Ground-state bootstrap of a Kerr oscillator with one- and three-photon driving

A bosonic mode a has, with no cut-off on the number of quanta,
  H = a†²a² − 0.5(a† + a) − 0.5(a†³ + a³).
Bound its lowest eigenvalue E₀ on both sides.

Bounds, including derived ones, are rounded outwards (lower ones down, upper ones up). Widths and growth factors come from the printed numbers, and keep two significant digits.

Means are taken in a ground state, averaged over complex conjugation, so they are real. The equation of motion is
  [a, H] = 2a†a² − 1.5a†² − 0.5
For y(m, n) = ⟨a†ᵐaⁿ⟩, stationarity is the recursion
  2(m − n) y(m + 1, n + 1) + 1.5n y(m + 2, n − 1) − 1.5m y(m − 1, n + 2) + (m − n)(m + n − 1) y(m, n) + 1.5n(n − 1) y(m + 1, n − 2) + 0.5n y(m, n − 1) − 0.5m y(m − 1, n) − 1.5m(m − 1) y(m − 2, n + 1) + 0.5n(n − 2)(n − 1) y(m, n − 3) − 0.5m(m − 2)(m − 1) y(m − 3, n) = 0
Some of its first cases, as ⟨[O, H]⟩ = 0, are
  O = a: 2⟨a†a²⟩ − 1.5⟨a²⟩ − 0.5 = 0
  O = a²: 4⟨a†a³⟩ − 3⟨a†a²⟩ + 2⟨a²⟩ − 4⟨a⟩ = 0
  O = a†a²: 2⟨a†²a³⟩ + 1.5⟨a⁴⟩ − 3⟨a†a³⟩ + 2⟨a†a²⟩ − 2.5⟨a²⟩ − ⟨a†a⟩ = 0
  O = a³: 6⟨a†a⁴⟩ − 4.5⟨a†²a²⟩ + 6⟨a³⟩ − 1.5⟨a²⟩ − 9⟨a†a⟩ − 3 = 0
No operator lowers the ground energy, so ⟨O†[H, O]⟩ ≥ 0:
  O = a: −2⟨a†²a²⟩ + 1.5⟨a³⟩ + 0.5⟨a⟩ ≥ 0
  O = a†: 2⟨a†²a²⟩ − 1.5⟨a³⟩ + 4⟨a†a⟩ − 0.5⟨a⟩ ≥ 0
  O = a†a: 4.5⟨a³⟩ + 0.5⟨a⟩ ≥ 0
  O = a²: −4⟨a†³a³⟩ + 3⟨a†a⁴⟩ − 2⟨a†²a²⟩ + 3⟨a³⟩ + ⟨a†a²⟩ ≥ 0
  O = a†²: 4⟨a†³a³⟩ − 3⟨a†a⁴⟩ + 26⟨a†²a²⟩ − 9⟨a³⟩ − ⟨a†a²⟩ + 32⟨a†a⟩ − 2⟨a⟩ + 4 ≥ 0

For a short certificate, H equals −1.24 + v†Gv, where the positive pivots of G's Gaussian elimination show that it is a sum of squares:
  v = (a², a†a, a†², a, a†, 1), G = [0.67728, 0.09597, 0, −0.206, −0.3975, −0.1022; 0.09597, 0.2891, −0.09597, 0.26418, −0.0588, −0.5173; 0, −0.09597, 0.03362, −0.1025, 0.00062, 0.1755; −0.206, 0.26418, −0.1025, 0.37692, 0.11864, −0.5061; −0.3975, −0.0588, 0.00062, 0.11864, 0.2341, 0.06366; −0.1022, −0.5173, 0.1755, −0.5061, 0.06366, 0.93866], pivots ≈ 0.68, 0.28, 1.9×10⁻⁴, 0.0014, 4.7×10⁻⁴, 0.0035
So E₀ ≥ −1.24.

By themselves, squares O†O with O above degree 2 add nothing, since their leading terms can't cancel. They count in the rows that impose both ⟨O†O⟩ ≥ 0 and ⟨O†[H, O]⟩ ≥ 0. The table has the least and greatest ⟨H⟩ that the constraints allow, for all O up to a degree, from exactly checked semidefinite duals. The width between them is relative to 0.189, the best upper bound's gain over the best coherent state, whose energy is about −1.

constraints | free moments | lower | upper | width | seconds
squares only | 8 | −1.235 | none | — | 0.01
both, degree 2 | 8 | −1.235 | −0.072 | 6.2 | 0.02
both, degree 3 | 11 | −1.1963 | −0.443 | 4.0 | 0.05
both, degree 4 | 14 | −1.18906354 | −1.18807 | 0.0053 | 0.07
both, degree 5 | 17 | −1.189063315 | −1.189063309 | 3.2×10⁻⁸ | 0.2

A trial state with 70 oscillator states gives E₀ ≤ −1.189063314. With constraints left out at degree 4, each bound's distance from the opposite end of the best interval, [−1.189063315, −1.189063314], grows by the factor in brackets:

restriction | lower | upper
O above degree 2 only annihilates | −1.222 (×1.5×10⁵) | −0.310 (×880)
O above degree 2 has at most one creation operator | −1.18997 (×4000) | −1.078 (×110)
⟨O†[H, O]⟩ ≥ 0 only to degree 3, stationarity kept | −1.1890653 (×8.8) | −1.1825 (×6.6)
⟨O†O⟩ only to degree 3 | −1.1933 (×19000) | −1.017 (×170)

With ⟨H⟩ at most the trial state's energy, the constraints bound other means, beside uncertified values.

mean of | certified at degree 4 | an optimum with squares only
a†a | [1.03731, 1.03732] | 1.17
a†²a² | [0.97296, 0.97298] | 1.03
a† + a | [1.82309, 1.82311] | 1.73
a†² + a² | [1.70777, 1.70779] | 1.51

The best coherent state, rounded to a = 1, gives E₀ ≤ −1.000. On the Fock states |0⟩, |1⟩, |2⟩, |3⟩, |4⟩,
  H = [0, −0.5, 0, −0.5√6, 0; −0.5, 0, −0.5√2, 0, −√6; 0, −0.5√2, 2, −0.5√3, 0; −0.5√6, 0, −0.5√3, 6, −1; 0, −√6, 0, −1, 12],
and the vector (0.7, 1, 0.28, 0.18, 0.2) gives E₀ ≤ −1.04. The ratio ⟨a†²a²⟩/⟨a†a⟩² is in [0.9042, 0.9043], so the number distribution is narrower than Poisson's.